The transverse-field Ising model on a ring of 11 with third-neighbour bonds, at Γ = 1.5

With Pauli matrices on 11 sites, H = C − Γ Σ Xᵢ and C = Σ J ZᵢZⱼ over 22 bonds:
J = 2 on 1–4, 1–9, 2–5, 2–10, 3–6, 3–11, 4–7, 5–8, 6–9, 7–10, 8–11
J = 1 on 1–2, 1–11, 2–3, 3–4, 4–5, 5–6, 6–7, 7–8, 8–9, 9–10, 10–11
Bound the lowest energy E₀.

Bounds are rounded outwards (lower ones down, upper ones up), and the values g(b) are rounded down before they are summed. Errors come from the printed bounds.

C is least, −19, in 22 configurations, such as {1,3,5,7,9} down, which frustrates 1–9, 2–10, 8–11, 10–11. So −19 − 11×1.5 = −35.5 ≤ E₀ ≤ −19. Give each site half of its bonds' energy, of size at most ½Σ|J|. Xᵢ anticommutes with that, so E₀ ≥ −11×√(1.5² + 3²) ≥ −36.896. That ignores frustration. Sharing out only 0.35C, and bounding the rest by C's minimum, E₀ ≥ −0.65×19 − 11×√(1.5² + 1.05²) ≥ −32.491.

No off-diagonal element is positive, so E₀ ≥ min Hψ/ψ over configurations, for any ψ > 0 (Barta). Take ψ = r^(C/2) with r = 0.805. If flipping site i raises C by 2bᵢ, then Hψ/ψ = Σ g(bᵢ) with g(b) = −b/2 − 1.5×0.805ᵇ, which is at least −3.409 at b = 6, −2.63 at 4, −1.973 at 2, −1.5 at 0, −1.315 at −2, −1.572 at −4, −2.513 at −6. The worst configuration at each value of C:
C | configurations | down spins of the worst | Hψ/ψ
−19 | 22 | {1,3,5,7,9} | 5g(6) + 4g(2) + 2g(0) ≥ −27.937
−15 | 88 | {1,3,5,7} | 5g(6) + 2g(2) + 2g(0) + 2g(−2) ≥ −26.621
−11 | 110 | {1,2,6,8} | 2g(6) + 4g(4) + 2g(0) + 3g(−2) ≥ −24.283
−7 | 264 | {1,3,5,8} | 2g(6) + g(4) + 4g(2) + 2g(0) + g(−4) + g(−6) ≥ −24.425
−3 | 418 | {1,3,5} | 3g(6) + 2g(2) + 2g(0) + 2g(−2) + 2g(−6) ≥ −24.829
1 | 396 | {1,2,6} | g(6) + 2g(4) + g(2) + 2g(0) + 2g(−2) + 2g(−4) + g(−6) ≥ −21.929
5 | 440 | {1,3,6} | g(6) + 3g(2) + 2g(0) + g(−2) + 2g(−4) + 2g(−6) ≥ −21.813
9 | 220 | {1,3} | 2g(6) + 2g(0) + 3g(−2) + 4g(−6) ≥ −23.815
13 | 44 | {1,2} | 2g(4) + 4g(−2) + 2g(−4) + 3g(−6) ≥ −21.203
17 | 22 | {1,4} | 2g(2) + 2g(−2) + 4g(−4) + 3g(−6) ≥ −20.403
21 | 22 | {1} | g(6) + 2g(−2) + 2g(−4) + 6g(−6) ≥ −24.261
33 | 2 | {} | 11g(−6) ≥ −27.643
So Barta's bound is E₀ ≥ −27.937.

The eigenvector certifies −25.72480 ≤ E₀ ≤ −25.72479. It has mean X ≈ 0.60, and weight ≈ 0.54 on the 22 minima of C. Optimized Barta and Rayleigh bounds, with sizes counted after symmetry, and errors from that upper end relative to the 6.72479 that it gains below −19:
  log ψ ∝ C (1 parameter): −27.914 (33%) and −25.215 (7.6%)
  a weight per bond (2 parameters): −27.265 (23%) and −25.563 (2.4%)
  + ZᵢZⱼ at distance 2 (5 parameters): −26.047 (4.8%) and −25.700 (0.37%)
  + any function of each bᵢ (8 parameters): −25.823 (1.5%) and −25.7185 (0.094%)
Minimizing ⟨H⟩ subject only to ⟨O†O⟩ ≥ 0 needs no enumeration. It gives −28.508 (41%; 16 moments) with O spanned by 1 and single Paulis, −28.508 (41%; 36 moments) with bond ZZ too and −27.562 (27%; 232 moments, 1 s) with all bond strings.

The two simple lower bounds at other fields, each retuned, with wC shared out among the sites and the rest bounded by C's minimum:
Γ | w | anticommutation ≥ | r | Barta ≥ | E₀ ≤
0.25 | 0.05 | −21.26 | 0.611 | −19.94 | −19.61
1 | 0.25 | −28.00 | 0.76 | −24.28 | −22.74
3 | 0.7 | −45.99 | 0.8744 | −40.88 | −37.91
10 | 1 | −114.85 | 0.9539 | −113.07 | −111.39